Ising model on the honeycomb bilayer, with J₁, J₁′, J₂ and J₄′

The infinite honeycomb bilayer consists of the integer points (x, y, z) with z = 0 or 1 and x − y not divisible by 3, with metric R² = x² + xy + y² + z². Each site has a spin σ = ±1, and H = Σ J σᵢσⱼ, counting each pair once, with couplings labelled by symmetry class.

class | R² | example | pairs per site
1 | 1 | (1,0,0) to (0,1,0), Δz = 0 | 3/2
1′ | 1 | (1,0,0) to (1,0,1), Δz = ±1 | 1/2
2 | 2 | (0,1,0) to (1,0,1) | 3/2
4′ | 4 | (−1,0,0) to (1,0,0), Δz = 0 | 3/2

Bound the ground-state energy per site, E₀, for (J₁, J₁′, J₂, J₄′) = (1, −1, 1, −1), (6, 6, 1, −2), (6, 7, 6, −4) and (−4, 1, 1, 2).

With spatial averages C = ⟨σᵢσⱼ⟩, the energy per site is E = (3/2)J₁C₁ + (1/2)J₁′C₁′ + (3/2)J₂C₂ + (3/2)J₄′C₄′. An inequality that holds in every state of a small cluster can be averaged over all the cluster's symmetry images. That makes it a linear constraint on these moments in any configuration, periodic or not. Below, a, b, c, … are the values on a cluster's sites, in order, and brackets give the classes of their pairs. Each step adds a constraint that the last optimum violates, and minimizes E again. The steps were picked from a wider search, with the final certificate known.

For (1, −1, 1, −1), E = (3/2)C₁ − (1/2)C₁′ + (3/2)C₂ − (3/2)C₄′. Term by term, E ≥ −5 at the moments (C₁, C₁′, C₂, C₄′) = (−1, 1, −1, 1).
On the tetrahedron a (2,0,0), b (0,2,0), c (0,1,0), d (1,0,1) [bc in class 1; cd, da in 2; ab in 4′], one of a = b, b ≠ c, c ≠ d, d ≠ a must fail. Their failure rates obey (1 − C₄′)/2 + (1 + C₁)/2 + 2(1 + C₂)/2 ≥ 1, or L₁ = 2 + C₁ + 2C₂ − C₄′ ≥ 0. It was −2 at the last optimum; now linear programming gives E ≥ −7/2 at (−1, 1, 0, 1).
On the right triangle a (1,0,0), b (0,1,0), c (1,0,1) [ab in 1; ac in 1′; bc in 2], ⟨(a+b−c)²⟩ = 3 + 2C₁ − 2C₁′ − 2C₂ ≥ 1, as the sum is odd, so L₂ = 1 + C₁ − C₁′ − C₂ ≥ 0. It was −1; now E ≥ −3 at (−1, 0, 0, 1).
The certificate is E + 3 = L₁ + (1/2)L₂ + (1/2)(1 − C₄′), in which no term is negative. From above, a search of periodic cells suggests σ = −1 only where x + y ≡ 0 mod 2 (8-site cell). Per cell 8 of 12, 0 of 4, 8 of 12 and 0 of 12 pairs are antiparallel, and the moments are (−1/3, 1, −1/3, 1), so E₀ = −3.
Relative to the ordering energy (a uniformly random configuration’s energy minus this one’s), 3, the gap went 67%, 17%, 0, and dropping one constraint reopens it to 67% (L₁) or 17% (L₂). The simpler choice of σ = −1 only where x − y ≡ 2 mod 3 (4-site cell) has moments (−1, 1, −1, −1), so the certificate's nonzero term is 1 − C₄′ = 2, and it lies (1/2)·2 = 1 above the lower bound.

For (6, 6, 1, −2), E = 9C₁ + 3C₁′ + (3/2)C₂ − 3C₄′. With L₁ and L₂, E ≥ −15 at (−1, −1, 0, 1).
On the sites of L₂, (a+b+c)² ≥ 1 gives L₃ = 1 + C₁ + C₁′ + C₂ ≥ 0. It was −1; now E ≥ −27/2 at (−1, −1, 1, 1).
On a (0,2,0), b (2,0,0), c (1,0,0), d (0,1,0) [bc, cd, da in 1; ab in 4′], one of a = b, b ≠ c, c ≠ d, d ≠ a must fail. Their failure rates obey (1 − C₄′)/2 + 3(1 + C₁)/2 ≥ 1, or L₄ = 2 + 3C₁ − C₄′ ≥ 0. It was −2; now E ≥ −17/2 at (−1/3, −1, 1/3, 1).
The certificate is E + 17/2 = (3/2)L₃ + (5/2)L₄ + (3/2)(1 + C₁′) + (1/2)(1 − C₄′). Take σ = −1 only where x + y + z ≡ 0 mod 2 (8-site cell). Per cell 8 of 12, 4 of 4, 4 of 12 and 0 of 12 pairs are antiparallel, which matches the optimum, so E₀ = −17/2.
Relative to the ordering energy, 17/2, the gap went 76%, 59%, 0, and dropping one constraint reopens it to 24% (L₃) or 59% (L₄). For general couplings the multipliers are 3J₂/2 on L₃, (J₁ − J₂)/2 on L₄, (J₁′ − 3J₂)/2 on (1 + C₁′) and (J₂ − J₁ − 3J₄′)/2 on (1 − C₄′). Varying J₄′ alone, the proof holds for J₄′ ≤ −5/3. Above −5/3 the structure is beaten by σ = −1 only where x − y + z ≡ 0, 1 mod 3 (4-site cell), with moments (−1, −1, 1, −1).

For (6, 7, 6, −4), E = 9C₁ + (7/2)C₁′ + 9C₂ − 6C₄′. With L₁ to L₄, E ≥ −79/6 at (−1/3, −1/3, −1/3, 1).
On a (1,0,0), b (2,0,0), c (0,1,0), d (1,2,0), e (2,0,1), f (0,1,1) [ab, ac in 1; be, cf in 1′; ae, af in 2; bc, bd, cd, ef in a further class 3, with R² = 3; bf, ce, de, df in a further class 4, with R² = 4; ad in 4′], ⟨(2a+b+c−d+e+f)²⟩ = 9 + 8C₁ + 4C₁′ + 8C₂ − 4C₄′ ≥ 1, so L₅ = 2 + 2C₁ + C₁′ + 2C₂ − C₄′ ≥ 0. It was −2/3; now E ≥ −65/6 at (−1/3, 1/3, −1/3, 1).
On a (1,−1,0), b (1,0,0), c (2,0,0), d (−1,1,0), e (0,1,0), f (1,0,1), g (2,0,1), k (0,1,1), add these lines, whose means follow the arrows:
  4de + 2(ab + bc + be + fg + fk) → 14C₁
  4bf + cg + ek → 6C₁′
  5af + 2(bg + bk + cf + ef) + dk → 14C₂
  −8ad → −8C₄′
  ac + ce + gk − 3ae → 0, in class 3
  ag + ck + eg − 3df → 0, in class 4
Over 2⁸ states the least sum is −14, so L₆ = 7 + 7C₁ + 3C₁′ + 7C₂ − 4C₄′ ≥ 0. It was −2/3; now E ≥ −181/18 at (−1/3, 5/9, −1/3, 1).
On a (1,−1,0), b (1,0,0), c (2,0,0), d (0,1,0), e (0,2,0), f (1,−1,1), g (1,0,1), k (2,0,1), l (0,1,1), add:
  6de + 2(fg + gk + gl) + ab + bc + bd → 15C₁
  2bg + af + ck + dl → 5C₁′
  7cg + 2(ag + dg) + bf + bk + bl + el → 15C₂
  −12ce → −12C₄′
  ac + ad + fk + fl + kl − 5cd → 0, in class 3
  ak + al + cf + df + dk − 5eg → 0, in class 4
Over 2⁹ states the least sum is −17, so L₇ = 17 + 15C₁ + 5C₁′ + 15C₂ − 12C₄′ ≥ 0. It was −20/9; now E ≥ −19/2 at (−4/7, 5/7, −4/7, 2/7).
The certificate is E + 19/2 = (3/4)L₆ + (1/4)L₇. Take σ = −1 only where z ≡ 1 mod 2 (4-site cell). Per cell 0 of 6, 2 of 2, 6 of 6 and 0 of 6 pairs are antiparallel, and the moments are (1, −1, −1, 1), so E₀ = −19/2.
Relative to the ordering energy, 19/2, the gap went 39%, 14%, 5.8%, 0, and dropping one constraint reopens it to 2.9% (L₆) or 5.8% (L₇).

For (−4, 1, 1, 2), E = −6C₁ + (1/2)C₁′ + (3/2)C₂ + 3C₄′. With L₁ to L₇, E ≥ −11 at (1, −1, −1, −1).
On a (0,2,0), b (0,1,0), c (1,0,0), d (2,0,0) [ab, bc, cd in 1; da in 4′], one of a = b, b = c, c = d, d ≠ a must fail. Their failure rates obey 3(1 − C₁)/2 + (1 + C₄′)/2 ≥ 1, or L₈ = 2 − 3C₁ + C₄′ ≥ 0. It was −2; now E ≥ −20/3 at (1/3, −1/3, −1, −1).
On the tetrahedron a (0,1,0), b (0,2,0), c (2,0,0), d (1,0,1) [ab in 1; cd, da in 2; bc in 4′], one of a = b, b ≠ c, c ≠ d, d ≠ a must fail. Their failure rates obey (1 − C₁)/2 + (1 + C₄′)/2 + 2(1 + C₂)/2 ≥ 1, or L₉ = 2 − C₁ + 2C₂ + C₄′ ≥ 0. It was −4/3; now E ≥ −6 at (1/3, −1, −1/3, −1).
The certificate is E + 6 = (7/4)L₈ + (3/4)L₉ + (1/2)(1 + C₁′) + (1/2)(1 + C₄′). Take σ = −1 only where x − y + 2z ≡ 0, 1, 2 mod 6 (8-site cell). Per cell 4 of 12, 4 of 4, 8 of 12 and 12 of 12 pairs are antiparallel, which matches the optimum, so E₀ = −6.
Relative to the ordering energy, 6, the gap went 83%, 11%, 0, and dropping one constraint reopens it to 58% (L₈) or 11% (L₉). As C₂ = −1/3 − (1/6)L₈ + (1/2)L₉ − (1/3)(1 + C₄′), any configuration within ε of E₀ has −1/3 − (2/3)ε ≤ C₂ ≤ −1/3 + (2/3)ε.

The searches whose results were kept took 0.3 s, with candidate clusters and inequalities already listed.